Stability against breakup of charges (−3, +3, +2, −2) of masses (10, 1, 1, 1)

Four point charges move in continuous three-dimensional space, with H = Σ pᵢ²/2mᵢ + Σᵢ<ⱼ qᵢqⱼ/rᵢⱼ and ħ = 1. Particles 1 to 4 have charges −3, +3, +2, −2 and masses 10, 1, 1, 1. E is the bottom of the spectrum, at zero total momentum. Labels such as 12 name groups of particles. Is there a bound state, and by how much?

All bounds are rounded outwards (lower ones down, upper ones up). Percentages come from the printed numbers and, except the first trial function's, are rounded down.

By the HVZ theorem the continuum starts at the lowest breakup into two fragments. A trial energy proves binding only against lower bounds on those. A fragment with no attraction counts as 0, and a pair with attraction −g/r and ν = 1/mᵢ + 1/mⱼ has −g²/(2ν). Triples are bounded below by a verified local energy (Barta) or by their pairs. Upper bounds come from Gaussians or from their own breakups. Rounded outwards:
12: g = 9, ν = 1.1, energy [−36.81819, −36.81818]
13: g = 6, ν = 1.1, energy [−16.36364, −16.36363]
24: g = 6, ν = 2, energy −9
34: g = 4, ν = 2, energy −4
123: [−36.86624, −36.81818], not shown to be below its pair 12
124: [−36.86528, −36.81818], not shown to be below its pair 12
134: [−16.39504, −16.36363], not shown to be below its pair 13
234: [−9.01656, −9.00000], not shown to be below its pair 24

The breakups are:
fragments | their charges | energy
12 + 34 | 0, 0 | [−40.81819, −40.81818]
124 + 3 | −2, +2 | [−36.86528, −36.81818]
123 + 4 | +2, −2 | [−36.86624, −36.81818]
13 + 24 | −1, +1 | [−25.36364, −25.36363]
134 + 2 | −3, +3 | [−16.39504, −16.36363]
234 + 1 | +3, −3 | [−9.01656, −9.00000]
14 + 23 | −5, +5 | 0
The lowest is 12 + 34.

A first trial function is exp(−Σ aᵢⱼrᵢⱼ²), with a₁₂ = 19, a₁₃ = 0.057, a₂₄ = 0.017, a₃₄ = 1.1 and the rest zero. Its kinetic energy is (3/2)Σaν ≈ (3/2)(19 × 1.1 + 0.057 × 1.1 + 0.017 × 2 + 1.1 × 2) ≈ 34.8. Each ⟨1/r⟩ is √(8/(πΩ)), where Ω is the pair's resistance in a network of conductances aᵢⱼ: Ω₁₂ = 0.05260, Ω₁₃ = 13.56, Ω₁₄ = 14.05, Ω₂₃ = 13.59, Ω₂₄ = 14.08, Ω₃₄ = 0.8984. The potential energy is −9 × 6.958 − 6 × 0.4334 + 6 × 0.4257 + 6 × 0.4329 − 6 × 0.4253 − 4 × 1.684 ≈ −69.4. The total, about −34.6, is 15% short of −40.81819.

Sums of such Gaussians, with every aᵢⱼ locally optimized as a random search adds terms, under a growing cap on their widths, give in ball arithmetic the upper bounds U. Margins are relative, and rounded down.
Gaussians | U | margin below −40.81819 | seconds
1 | −34.637 | −15.2% | 0.1
3 | −39.983 | −2.05% | 0.2
8 | −40.728 | −0.221% | 0.7
20 | −40.81375 | −0.0109% | 1.7
60 | −40.81627 | −0.00471% | 3.5
200 | −40.81787 | −7.84×10⁻⁴% | 12

The best U stays 3.1×10⁻⁴ above the fragments' upper bound, with ⟨r₂₃⟩ = 48 in the last trial state. So no binding is found, though these bounds don't exclude it. A separate splitting of H into triples gives E ≥ −42.23, so the binding energy is at most 1.42.